Delsarte–Yudin and Cohn–Woo three-point bounds for 66 particles on the sphere S⁵ with the logarithmic repulsion −ln r

N = 66 classical particles lie on the unit sphere in ℝ⁶, and r is the chord between two. The energy E sums −ln r over all 2145 pairs, and E₀ is its minimum.

Bounds are rounded outwards (lower ones down, upper ones up). The percentages that pairs and triples leave or close come from the printed bounds, and shares of the slack are rounded so that they add up.

With t = x·y = 1 − r²/2, a pair has f(t) = −½ ln(2 − 2t). The zonal polynomials of S⁵ are P₁ = t, P₂ = (6t² − 1)/5, P₃ = (8t³ − 3t)/5, P₄ = (80t⁴ − 48t² + 3)/35, P₅ = (24t⁵ − 20t³ + 3t)/7, P₆ = (112t⁶ − 120t⁴ + 30t² − 1)/21, … By the addition theorem, each structure factor S_k = 1 + (1/33) Σ_pairs P_k(t) is a sum of squares. For h = Σ c_k P_k,
E = 2178 c₀ − 33 h(1) + Σ_pairs (f − h) + 33 Σ_(k≥1) c_k S_k,
so E₀ ≥ 2178 c₀ − 33 h(1) if h ≤ f and c₁, c₂, … ≥ 0.

Where should h touch f? The uniform moments are ⟨t^j⟩ = 0, 1/6, 0, 1/16, 0, 1/32, … If S₁ to S_m vanished, a particle's 65 partners would have Σ t^j = 66⟨t^j⟩ − 1 = −1, 10, −1, 25/8, −1, 17/16, … up to j = m. Rule m, the Gauss or Radau quadrature for these sums, puts w partners at each root t of a polynomial. As f's derivatives are nonnegative, its Hermite interpolant there is an h ≤ f. Each has c_k ≥ 0, and proves E₀ ≥ 33 Σ w f. The last column is the rule's own 1 + Σ w P_(m+1)(t), which no real configuration can make negative. All entries are calculated from the unrounded t and w.
m | polynomial | t (w) | f(t) | lower bound | S_(m+1)
1 | 65t + 1 | −0.015 (65) | −0.3542 | −759.8 | −12
2 | (t + 1)(64t − 9) | −1 (8.89), 0.141 (56.11) | −0.6931, −0.2708 | −704.8 | −12
3 | 59t² + 5t − 9 | −0.435 (30.27), 0.350 (34.73) | −0.5272, −0.1308 | −676.55 | −3.5
4 | (t + 1)(72t² − 8t − 9) | −1 (2.01), −0.302 (34.96), 0.413 (28.02) | −0.6931, −0.4787, −0.07983 | −672.18 | −2.6
5 | 104t³ + 40t² − 29t − 5 | −0.688 (9.4), −0.153 (32.67), 0.457 (22.93) | −0.6084, −0.4177, −0.04159 | −670.628 | 0.78
At m = 6 the rule needs w = −1.9 at t = −1. Rule 5 has S₇ = 3.5, S₈ = 1.2, S₉ = −0.89, S₁₀ = 1.0, S₁₁ = 1.5. Imposing S_k ≥ 0 up to k = 20 gives −670.527.

For an explicit h of degree 5, round the nodes to −0.7, −0.7, −0.15, −0.15, 0.45, 0.45 (doubled where h is tangent). Calculated unrounded and shown to 6 decimals, f's divided differences are
order 0: −0.611888, −0.611888, −0.416455, −0.416455, −0.047655, −0.047655
order 1: 0.294118, 0.355333, 0.434783, 0.614666, 0.909091
order 2: 0.111301, 0.144454, 0.299805, 0.490709
order 3: 0.060278, 0.135088, 0.318172
order 4: 0.065052, 0.159203
order 5: 0.081871
h = −0.611888 + 0.294118(t + 0.7) + 0.111301(t + 0.7)² + 0.060278(t + 0.7)²(t + 0.15) + 0.065052(t + 0.7)²(t + 0.15)² + 0.081871(t + 0.7)²(t + 0.15)²(t − 0.45)
= −0.346727 + 0.498072t + 0.245652t² + 0.18458t³ + 0.16739t⁴ + 0.081871t⁵
= −0.295323 + 0.58264 P₁ + 0.288405 P₂ + 0.158004 P₃ + 0.073233 P₄ + 0.023879 P₅.
Here f − h = (t + 0.7)²(t + 0.15)²(t − 0.45)² f⁽⁶⁾(ξ)/720 ≥ 0, h(1) = 0.83084 and E₀ ≥ −670.64.

Could real particles follow rule 5? Call its shells A, B, C. The polynomials ℓ_a = Σ ℓ_ak P_k that are 1 on shell a and 0 on the others are 0.158 − 0.4955 P₁ + 1.3598 P₂, 0.4524 − 0.7099 P₁ − 2.5538 P₂, 0.3897 + 1.2053 P₁ + 1.194 P₂. Sums of their products would be uniform averages, so a pair in shell c, at t, would carry 66 Σ ℓ_ak ℓ_bk P_k(t)/n_k − ℓ_a(1)δ_bc − ℓ_b(1)δ_ac triangles with the other sides a and b, where n_k = 1, 6, 20 counts harmonics. The table uses the unrounded t and ℓ, and takes each triangle on one of its sides.
ab on c | Gram determinant | count
AA on A | −1.073 | −0.008
AB on A | −0.116 | 0.643
AC on A | 0.277 | 7.769
BB on A | 0.447 | 17.621
BC on A | 0.391 | 14.404
CC on A | −0.178 | 0.755
BB on B | 0.923 | 14.581
BC on B | 0.766 | 12.014
CC on B | 0.496 | 6.767
CC on C | 0.565 | 11.977
The count is negative for AA on A. The count is positive, although a negative determinant forbids the triangle, for AB on A and CC on A.

For three distinct particles x, y, z let u = x·y, v = x·z, p = y·z − uv and q = (1 − u²)(1 − v²). The zonal polynomials of the azimuths about x become Q₀ = 1, Q₁ = p, Q₂ = (5p² − q)/4, Q₃ = (7p³ − 3pq)/4, Q₄ = (21p⁴ − 14p²q + q²)/8, Q₅ = (33p⁵ − 30p³q + 5pq²)/8, … Averaged over triples, M_k[i, j] = 64⟨u^i v^j Q_k⟩ + ⟨u^(i+j) (1 − u²)^k⟩ is positive semidefinite, by the same addition theorem, and the Gram determinant requires q ≥ p². A semidefinite program adds this up to total degree D, and interval arithmetic verifies its bound.
D | moments | nearest shells t (w) with w > 0.06, uncertified | lower bound | seconds
10 | 66 | −0.74 (6), −0.41 (10.1), −0.1 (26.8), 0.46 (22) | no gain | 0.5
12 | 101 | −0.74 (6), −0.41 (10.1), −0.1 (26.8), 0.46 (22) | no gain | 0.7
14 | 146 | …, −0.44 (4.4), −0.35 (6.7), −0.09 (25.6), 0.29 (0.4), 0.46 (21.8) | −670.520 | 9.4
16 | 203 | …, −0.4 (9.3), −0.15 (15.8), −0.04 (11.4), 0.26 (0.6), 0.47 (21.5) | −670.499 | 34

The best of 1000 numerical descents has, numerically, 34 kinds of site, with t from −0.859 to 0.596. Its verified energy gives −670.499 ≤ E₀ ≤ −670.206. Random positions average −625.63, so the correlation energy (the amount that the upper bound saves) is 44.58. Pairs alone leave 0.72% of the correlation energy. Triples close 0% of that at D = 10, 0% at D = 12, 2.2% at D = 14 and 8.7% at D = 16, leaving 0.66%.

At D = 16 the gain over pairs (uncertified) falls to 90% without q ≥ p², 91% without M₀, 26% without M₁, 16% without M₂, 17% without M₃, 58% without M₄ and 47% without M₅. These tests don't cover the other constraints. S₁ to S₉ are 0, 0, 0, 0.0016, 0, 1.1, 2.9, 1.1, 0.056 in the relaxed optimum (where 0 means under 10⁻⁴) and 0, 1.1×10⁻⁵, 0.00042, 0.0084, 0.032, 1.5, 2.4, 0.74, 0.55 in the trial. On the trial, the certificate's slack comes from M₅ (28%), penalized triangles (22%), M₄ (18%), M₃ (14%), M₂ (9%), M₆ (6%) and smaller terms (3%). No pair's slack can exceed the gap, so interval bounds on it show that a ground state has every r ≥ 0.2.